When do the charges 1 and −2 bind the state (0,2,1)?

An electron in ℝ³ has H = −½Δ − 1/r_A + 2/r_B in atomic units, with A and B fixed R apart. In ξ = (r_A+r_B)/R and η = (r_B−r_A)/R, that state has axial angular momentum m = 1, no node in ξ and 2 nodes in η. We enclose the critical distance R* beyond which its energy E is negative.

Bounds are rounded outwards (lower ones down, upper ones up). Gaps and percentages come from the printed bounds, and the last table's shares are rounded down.

Far apart it is A's n = 4 parabolic state with n₁ = 0 and n₂ = 2, and E ≈ −1/32 + 2/R + 24/R², whose first two terms cancel at R = 64. By scaling, a level once bound stays so as R grows. At zero energy, 2r_Ar_B·H splits into X = −∂(ξ²−1)∂ + 1/(ξ²−1) + Rξ and Y = −∂(1−η²)∂ + 1/(1−η²) − 3Rη. The state is bound exactly when X's lowest eigenvalue α and Y's third β have α + β < 0.
Put κ² = 2R and x = κ(ξ−1). Expand in Laguerre functions, f = √x e^(−x/2) Σ cₖLₖ⁽¹⁾(x), whose squared norms go as the binomials C(k+1,1). X is the diagonal κ(2k+2) + κ²/2 + ¼, plus D†D with D = x d/dx + ½, minus 0.5κ/(x+2κ). D†D is a sum of squares, Σ ¼C(k+1,1)[k·cₖ₋₁ − (k+2)cₖ₊₁]². The last term is −1/4 plus more squares, since f²x/(x+2κ) is the minimum of (f−d)² + xd²/(2κ) over a second series d with coefficients dₖ. On series Σ (2l+1)uₗPₗ⁽¹⁾(η) of associated Legendre functions, Y has the form Σ C(l+1,2)[(2l+1)(l²+l−3R)uₗ² + 3R(l+2)(uₗ−uₗ₊₁)²]. Dropping squares lowers every eigenvalue, setting coefficients to zero raises it, and the negative pivots of Gaussian elimination count a form's negative eigenvalues. Forms are shown rounded, but their pivots come from the exact ones.

Take κ = 11.8, so R = 69.62, and drop the squares that reach k ≥ 2 or l ≥ 14. X − 92 leaves a tail ≥ 48.4 and
1.22c₀² + 49.64c₁² + 0.25(2c₁)² + 0.25(c₀ − d₀)² + 0.5(c₁ − d₁)² + 0.02119(d₀ − d₁)²,
with the pivots 0.271 (d₀), 1.24 (c₀), 0.519 (d₁), 50.7 (c₁), so α ≥ 92. Y + 92 leaves a tail ≥ 93.1 and this matrix:
l | diagonal | to l+1 | pivot
1 | 282 | −626.6 | 282
2 | 1470 | −2506 | 77.8
3 | 4368 | −6266 | −76381
4 | 10080 | −12532 | 10594
5 | 20130 | −21930 | 5306
6 | 36582 | −35088 | −54051
7 | 62160 | −52633 | 84938
8 | 100368 | −75190 | 67754
9 | 155610 | −103386 | 72169
10 | 233310 | −137848 | 85204
11 | 340032 | −179202 | 117014
12 | 483600 | −228075 | 209161
13 | 388124 | – | 139424
With 2 negative pivots, β ≥ −92, so R* ≥ 69.62.

Take κ = 12.3, so R = 75.645, and zero the coefficients with k ≥ 2 or l ≥ 14. X − 102 leaves the form
−1.755c₀² + 45.69c₁² + 0.25(2c₁)² + 0.5c₀² + 0.75(2c₁)² + 0.25(c₀ − d₀)² + 0.5(c₁ − d₁)² + 0.02033(d₀ − d₁)² + 0.06098d₁²,
with the pivots 0.270 (d₀), −1.24 (c₀), 0.580 (d₁), 49.8 (c₁), so α < 102. Y + 102 leaves this matrix:
l | diagonal | to l+1 | pivot
1 | 312 | −680.8 | 312
2 | 1620 | −2723 | 134
3 | 4788 | −6808 | −50375
4 | 10980 | −13616 | 11900
5 | 21780 | −23828 | 6200
6 | 39312 | −38125 | −52259
7 | 66360 | −57188 | 94174
8 | 106488 | −81697 | 71760
9 | 164160 | −112333 | 71151
10 | 244860 | −149777 | 67511
11 | 355212 | −194710 | 22921
12 | 503100 | −247813 | −1.15×10⁶
13 | 697788 | – | 751146
With 3 negative pivots, β < −102, so R* < 75.645.

With R tuned, longer cuts close in on R*:
Laguerre terms | Legendre terms | R* ≥ | R* < | gap/R* | time
2 | 4 | 28.5 | none | – | 10 ms
2 | 7 | 45 | 1501 | 2006% | 20 ms
2 | 10 | 63.2 | 79.6 | 23% | 20 ms
2 | 13 | 71.72 | 72.71 | 1.4% | 20 ms
3 | 16 | 72.5837 | 72.5857 | 0.0028% | 20 ms
4 | 19 | 72.58455 | 72.58547 | 0.0013% | 30 ms
6 | 19 | 72.5854178 | 72.5854211 | 4.5×10⁻⁶% | 40 ms
The estimate 64 was 12% too small.

Past 72.6, separation at E < 0 encloses the energy:
R | E | share of −1/32, at least | large-R series
80 | [−0.00303, −0.00302] | 9.6% | −0.00250
94 | [−0.00748, −0.00747] | 23% | −0.00726
120 | [−0.0130, −0.0129] | 41% | −0.0129
150 | [−0.0169, −0.0168] | 53% | −0.0169
220 | [−0.0217, −0.0216] | 69% | −0.0217
360 | [−0.0256, −0.0255] | 81% | −0.0255